A sum of squares for the transverse-field Ising model on an infinite comb

Each site has a spin ½ with Pauli matrices X, Y, Z, and a string is a product of these. H is the sum of h over all shifts of the site numbers by multiples of 2. Enclose the ground-state energy per cell, e₀, for
  (a) h = 3Z₁Z₂ + Z₁Z₃ − 2X₁ − 2X₂
  (b) h = 2Z₁Z₂ + 4Z₁Z₃ − 5X₁ − 2X₂
  (c) h = −3Z₁Z₂ + 3Z₁Z₃ − 4X₁ − 5X₂

Bounds are rounded outwards (lower ones down, upper ones up). Unless stated otherwise, percentages come from the rounded numbers as printed.

(a) Giving each term its own lowest eigenvalue, e₀ ≥ −8. The aim is to write the energy as a constant plus squares A†A, whose means cannot be negative. H is unchanged by shifts. Average the ground state over them, and write ≃ between operators that then have equal means. In A†A, two strings with real coefficients leave a cross term only if they commute, and a relative factor i reverses that. Take
  A₁ = 3 − 5X₁ + 2iZ₁Y₂ + 3iY₁Z₃
    A₁†A₁ = 47 − 30X₁ − 20Y₁Y₂ + 30Z₁Z₃
  A₂ = 3 + 3Z₁Z₂ − 2X₂ − iY₁Z₂
    A₂†A₂ = 23 + 18Z₁Z₂ − 12X₂ − 6X₁ + 4Y₁Y₂
Let W = A₁†A₁ + 5A₂†A₂, and compare it with the energy term by term:
operator | coefficient in W | in 30h
Z₁Z₂ | 5·18 = 90 | 90
Z₁Z₃ | 30 | 30
X₁ | −30 + 5·(−6) = −60 | −60
X₂ | 5·(−12) = −60 | −60
Y₁Y₂ | −20 + 5·4 = 0 | 0
1 | 47 + 5·23 = 162 | 0
So 30h ≃ W − 162. As ⟨W⟩ ≥ 0, e₀ ≥ −27/5 = −5.4.

For an upper bound, take these blocks side by side (unnormalized, with Z = 1 on ↑), repeated every four sites:
  |↑↑⟩ + |↑↓⟩ + 3|↓↑⟩ + |↓↓⟩ on sites 1 and 2, with ⟨X₁⟩ = ⟨X₂⟩ = 2/3, ⟨Z₁⟩ = ⟨Z₁Z₂⟩ = −2/3
  |↑↑⟩ + 3|↑↓⟩ + |↓↑⟩ + |↓↓⟩ on sites 3 and 4, with ⟨X₃⟩ = ⟨Z₃⟩ = ⟨X₄⟩ = 2/3, ⟨Z₃Z₄⟩ = −2/3
A term's mean is the product of its parts' means in the blocks. The terms of h and of its shift by 2 give e₀ ≤ [3·(−2/3) + (−2/3)·(2/3) − 2·(2/3) − 2·(2/3) + 3·(−2/3) + (2/3)·(−2/3) − 2·(2/3) − 2·(2/3)]/2 = −46/9 ≤ −5.1111.

Hence −5.4 ≤ e₀ ≤ −5.1111, a gap of 5.7% of the trial energy's depth below the spectrum's mean (at 0). A ring of 12 sites gives −5.218 (uncertified). Of the unrounded lower bound's slack in that ring, in shares rounded to add up, the squares in turn hold 80%, 20%.

(b) Term by term, e₀ ≥ −13. Average as before. Take
  A₁ = 6 + 3Z₃Z₅ − 5X₃ + iY₁Z₃ + iY₃Z₄
    A₁†A₁ = 72 + 36Z₃Z₅ − 60X₃ + 6X₃Z₄Z₅ − 10Y₁Y₃ + 10Z₃Z₄ ≃ 72 + 36Z₁Z₃ − 60X₁ + 6X₁Z₂Z₃ − 10Y₁Y₃ + 10Z₁Z₂
  A₂ = 2 + 2Z₁Z₃ − X₃ − iY₁Z₃
    A₂†A₂ = 10 + 8Z₁Z₃ − 4X₃ − 4X₁ + 2Y₁Y₃ ≃ 10 + 8Z₁Z₃ − 8X₁ + 2Y₁Y₃
  A₃ = 5 + 3Z₁Z₂ − 4X₂ − iY₁Z₃
    A₃†A₃ = 51 + 30Z₁Z₂ − 40X₂ − 6X₁Z₂Z₃
Let W = A₁†A₁ + 5A₂†A₂ + A₃†A₃:
operator | in W | in 20h
Z₁Z₂ | 10 + 30 = 40 | 40
Z₁Z₃ | 36 + 5·8 = 76 | 80
X₁ | −60 + 5·(−8) = −100 | −100
X₂ | −40 | −40
X₁Z₂Z₃ | 6 − 6 = 0 | 0
Y₁Y₃ | −10 + 5·2 = 0 | 0
1 | 72 + 5·10 + 51 = 173 | 0
So 20h ≃ W − 173 + 4Z₁Z₃. As ⟨W⟩ ≥ 0 and no string's mean exceeds 1 in size, e₀ ≥ (−173 − 4)/20 = −8.85.

For an upper bound, take these blocks side by side, repeated every four sites:
  2|↑⟩ + |↓⟩ on site 2, with ⟨X₂⟩ = 4/5, ⟨Z₂⟩ = 3/5
  2|↑↑⟩ + 7|↑↓⟩ + |↓↑⟩ + 2|↓↓⟩ on sites 3 and 5, with ⟨X₃⟩ = ⟨X₅⟩ = 16/29, ⟨Z₃⟩ = 24/29, ⟨Z₅⟩ = −24/29, ⟨Z₃Z₅⟩ = −21/29
  |↑⟩ + 2|↓⟩ on site 4, with ⟨X₄⟩ = 4/5, ⟨Z₄⟩ = −3/5
The terms of h and of its shift by 2 give e₀ ≤ [2·(−24/29)·(3/5) + 4·(−24/29)·(24/29) − 5·(16/29) − 2·(4/5) + 2·(24/29)·(−3/5) + 4·(−21/29) − 5·(16/29) − 2·(4/5)]/2 ≤ −8.1697.

Hence −8.85 ≤ e₀ ≤ −8.1697, a gap of 8.3% of the trial energy's depth below the spectrum's mean (at 0). A ring of 12 sites gives −8.324. The squares hold 53%, 13%, 19%, and the leftover terms 15%.

(c) Term by term, e₀ ≥ −15. Average as before. Take
  A₁ = 10 + 5Z₁Z₃ + 2Z₃Z₅ − 10X₃ − 3iZ₃Y₄ + 2iY₃Z₅ + Z₁Z₅
    A₁†A₁ = 243 + 104Z₁Z₃ + 90Z₃Z₅ − 192X₃ + 40Z₁Z₅ + 60Y₃Y₄ ≃ 243 + 194Z₁Z₃ − 192X₁ + 40Z₁Z₅ + 60Y₁Y₂
  A₂ = 6 − 3Z₁Z₂ − 5X₂ + iY₁Z₂
    A₂†A₂ = 71 − 36Z₁Z₂ − 60X₂ − 6X₁ − 10Y₁Y₂
  A₃ = 5 + 2Z₃Z₅ − 3X₅ − 2Z₁Z₅
    A₃² = 42 + 20Z₃Z₅ − 30X₅ − 20Z₁Z₅ − 8Z₁Z₃ ≃ 42 + 12Z₁Z₃ − 30X₁ − 20Z₁Z₅
Let W = A₁†A₁ + 6A₂†A₂ + 2A₃²:
operator | in W | in 72h
Z₁Z₂ | 6·(−36) = −216 | −216
Z₁Z₃ | 194 + 2·12 = 218 | 216
X₁ | −192 + 6·(−6) + 2·(−30) = −288 | −288
X₂ | 6·(−60) = −360 | −360
Z₁Z₅ | 40 + 2·(−20) = 0 | 0
Y₁Y₂ | 60 + 6·(−10) = 0 | 0
1 | 243 + 6·71 + 2·42 = 753 | 0
So 72h ≃ W − 753 − 2Z₁Z₃. Thus e₀ ≥ (−753 − 2)/72 = −755/72 ≥ −10.4862.

For an upper bound, take these blocks side by side, repeated every four sites:
  |↑↑⟩ + |↑↓⟩ + 2|↓↑⟩ + 3|↓↓⟩ on sites 1 and 2, with ⟨X₁⟩ = 2/3, ⟨Z₁⟩ = −11/15, ⟨X₂⟩ = 14/15, ⟨Z₁Z₂⟩ = 1/3
  3|↑↑⟩ + 2|↑↓⟩ + |↓↑⟩ + |↓↓⟩ on sites 3 and 4, with ⟨X₃⟩ = 2/3, ⟨Z₃⟩ = 11/15, ⟨X₄⟩ = 14/15, ⟨Z₃Z₄⟩ = 1/3
The terms of h and of its shift by 2 give e₀ ≤ [−3·(1/3) + 3·(−11/15)·(11/15) − 4·(2/3) − 5·(14/15) − 3·(1/3) + 3·(11/15)·(−11/15) − 4·(2/3) − 5·(14/15)]/2 = −746/75 ≤ −9.9466.

Hence −10.4862 ≤ e₀ ≤ −9.9466, a gap of 5.4% of the trial energy's depth below the spectrum's mean (at 0). A ring of 12 sites gives −10.179. The squares hold 29%, 3%, 54%, and the leftover terms 14%.